Bounds from closed walks for the attractive Hubbard model on the simple cubic lattice at n = 1

Spin-½ electrons move on an infinite three-dimensional lattice. The bond vectors, in the lattice basis, are (1,0,0), (0,1,0), (0,0,1). Each site has six bonds.

  H = −Σ_bonds t T_ij + Σ_sites U d_i,

with T_ij = Σ_σ (c†_iσ c_jσ + h.c.), n_i = n_i↑ + n_i↓ and d_i = n_i↑ n_i↓. Here t = 1 and U = −8. There is n = 1 electron per site, and e is the ground-state energy per site. What do closed walks prove about e and ⟨d⟩?

Bounds are rounded outwards (lower ones down, upper ones up). Gaps come from the printed bounds.

The Langer–Mattis bound. The lattice is bipartite, so averaging over particle–hole conjugation makes every ⟨n_iσ⟩ = ½. Then b_iσ = (2n_i,−σ − 1)c_iσ has {b, b†} = 1 and ⟨{c, b†}⟩ = 0, so c and b obey Pauli's principle as two orbitals would. Since d = (c†b + b†c)/4 + n_σ/2, H is quadratic in them apart from U/4 per site, and a level ε of the hopping matrix gives the block [[ε, −1], [−1, 0]] for each spin. Filling the negative levels gives
  e ≥ −2 − avg √(ε² + 4),
where avg is the mean over that matrix's spectrum. The Fermi sea in a staggered potential ±Δ, averaged over its sign, has ⟨d_i⟩ = ¼ + m_i², m_i being its staggered shift of ⟨n_i↑⟩. With |U|m² ≥ 2Δm − Δ²/|U|,
  e ≤ −2 + Δ²/8 − avg √(ε² + Δ²).

The band is ε = −2 cos k₁ − 2 cos k₂ − 2 cos k₃. Let w count the walks of j steps to each site. Then Σw², averaged over the start, is M_2j = avg ε^2j.
  From the origin, by j:
    1: 1 on (−1,0,0), (0,−1,0), (0,0,−1), (0,0,1), (0,1,0), (1,0,0). Σw² = 6.
    2: 6 on (0,0,0); 2 on (−1,−1,0), (−1,0,−1), (−1,0,1), (−1,1,0), (0,−1,−1), (0,−1,1), (0,1,−1), (0,1,1), (1,−1,0), (1,0,−1), (1,0,1), (1,1,0); 1 on (−2,0,0), (0,−2,0), (0,0,−2), (0,0,2), (0,2,0), (2,0,0). Σw² = 90.
    3: 15 on 6 sites; 6 on 8 sites; 3 on 24 sites; 1 on 6 sites. Σw² = 1860.
    4: 90 on (0,0,0); 48 on 12 sites; 28 on 6 sites; 12 on 24 sites; 6 on 12 sites; 4 on 24 sites; 1 on 6 sites. Σw² = 44730.
    5: 310 on 6 sites; 180 on 8 sites; 110 on 24 sites; 45 on 6 sites; 30 on 24 sites; 20 on 24 sites; 10 on 24 sites; 5 on 24 sites; 1 on 6 sites. Σw² = 1172556.
    6: 1860 on (0,0,0); 1200 on 12 sites; 795 on 6 sites; 480 on 24 sites; 300 on 12 sites; 210 on 24 sites; 90 on 8 sites; 66 on 6 sites; 60 on 48 sites; 30 on 24 sites; 20 on 12 sites; 15 on 24 sites; 6 on 24 sites; 1 on 6 sites. Σw² = 32496156.
So M_2 = 6, M_4 = 90, M_6 = 1860, M_8 = 44730, M_10 = 1172556 and M_12 = 32496156.

In x = ε², the square root has negative even derivatives and positive odd ones. So Gauss's quadrature overestimates its mean, and Radau's, with an extra node at x = 0, underestimates it.
  One Gauss node, at M_2: e ≥ −2 − √(6 + 4) ≥ −5.1623.
  One Radau node, at M_4/M_2 = 15 with weight M_2²/M_4 = 0.4, and Δ = 3.5: −2 + 1.53125 − (0.6) × 3.5 − (0.4)√(15 + 12.25) gives e ≤ −4.6568.
More nodes are zeros of the orthogonal polynomials P_(j+1) = εP_j − a_j P_(j−1), with a_j = 6, 9, 85/9, 77/9, 60849/6545, ≈8.9000. Numbers marked ≈ are rounded from exact fractions, which the later steps use. An equation with ≈ has rounded coefficients, and the nodes solve the exact one. Each sum is of weight × square root, and its bound is certified from unrounded values.
  Gauss, to M_6: 9x² − 220x + 510 = 0 at 2.59330 and 21.85114; 0.82310 × 2.56774 + 0.17690 × 5.08440 ≈ 3.01294, so e ≥ −5.0130.
  Radau, to M_8, Δ = 3.4: x² − 33x + 185 = 0 at 7.15923 and 25.84077; 0.41622 × 3.40000 + 0.48633 × 4.32657 + 0.09745 × 6.11562 ≈ 4.11526, so e ≤ −4.6702.
  Gauss, to M_10: x³ − 42.297x² + 412.26x − 526.83 ≈ 0 at 1.50080, 12.33279 and 28.46343; 0.67197 × 2.34538 + 0.26938 × 4.04138 + 0.05865 × 5.69767 ≈ 2.99886, so e ≥ −4.9989.
  Radau, to M_12, Δ = 3.4: x³ − 51.197x² + 705.96x − 2173.3 ≈ 0 at 4.315056, 16.672116 and 30.209840; 0.315323 × 3.400000 + 0.479882 × 3.984351 + 0.166760 × 5.313390 + 0.038035 × 6.462959 ≈ 4.115996, so e ≤ −4.6709.
Walks of 16 steps give −4.9967 ≤ e ≤ −4.6710, and of 24 or 32 steps give −4.9963 ≤ e ≤ −4.6710, in <0.1 s. By Radau's rule the lower formula is at most −4.9962.

Anderson's bound instead spreads one cell of H − μN over equivalent terms of an operator h on the sites 001 010 011 012 021 111, numbered from 1, and takes its lowest level over all particle numbers. Sites are named by position, so 100 is the site at (1,0,0). The best weights, at μ = −4, round to
  h = −3(T_13 + T_23 + T_34 + T_35 + T_36)/5 − 8 d_3 + 4 n_3.
With 0, 1, 2, … electrons the lowest levels are about 0.00, −0.41, −1.347, −1.347, −1.347, −1.347, −1.347, −1.347, −1.347, −1.347, −1.347, −0.41, 0.00. The proved minimum gives e ≥ −1.3467 − 4 = −5.3467.
Below, U varies, and the best bounds' gap is relative to U/2 minus the upper bound.
U | Langer–Mattis | cluster | upper bound | gap
−2 | −2.6168 | −3.2295 | −2.5009 | 7.7%
−4 | −3.3465 | −3.8636 | −3.1002 | 22%
−8 | −4.9963 | −5.3467 | −4.6710 | 48%
−16 | −8.6360 | −8.7799 | −8.3628 | 75%
−32 | −16.3560 | −16.3525 | −16.1858 | 90%
The cluster is better at U = −32. At large |U| the two formulas tend to U/2 − 12/|U| and U/2 − 6/|U|.

Thus, at U = −8, −4.9963 ≤ e ≤ −4.6710. The lower bound comes from walks of 32 steps, by a separate certificate that is not shown. Since e is concave in U with slope ⟨d⟩, the chord to U = −2 gives ⟨d⟩ ≥ (−2.6168 + 4.6710)/6 ≥ 0.342, and that to U = −32 gives ⟨d⟩ ≤ (−4.6710 + 16.3525)/24 ≤ 0.487. Uncertified, the lower formula's slope is 0.433.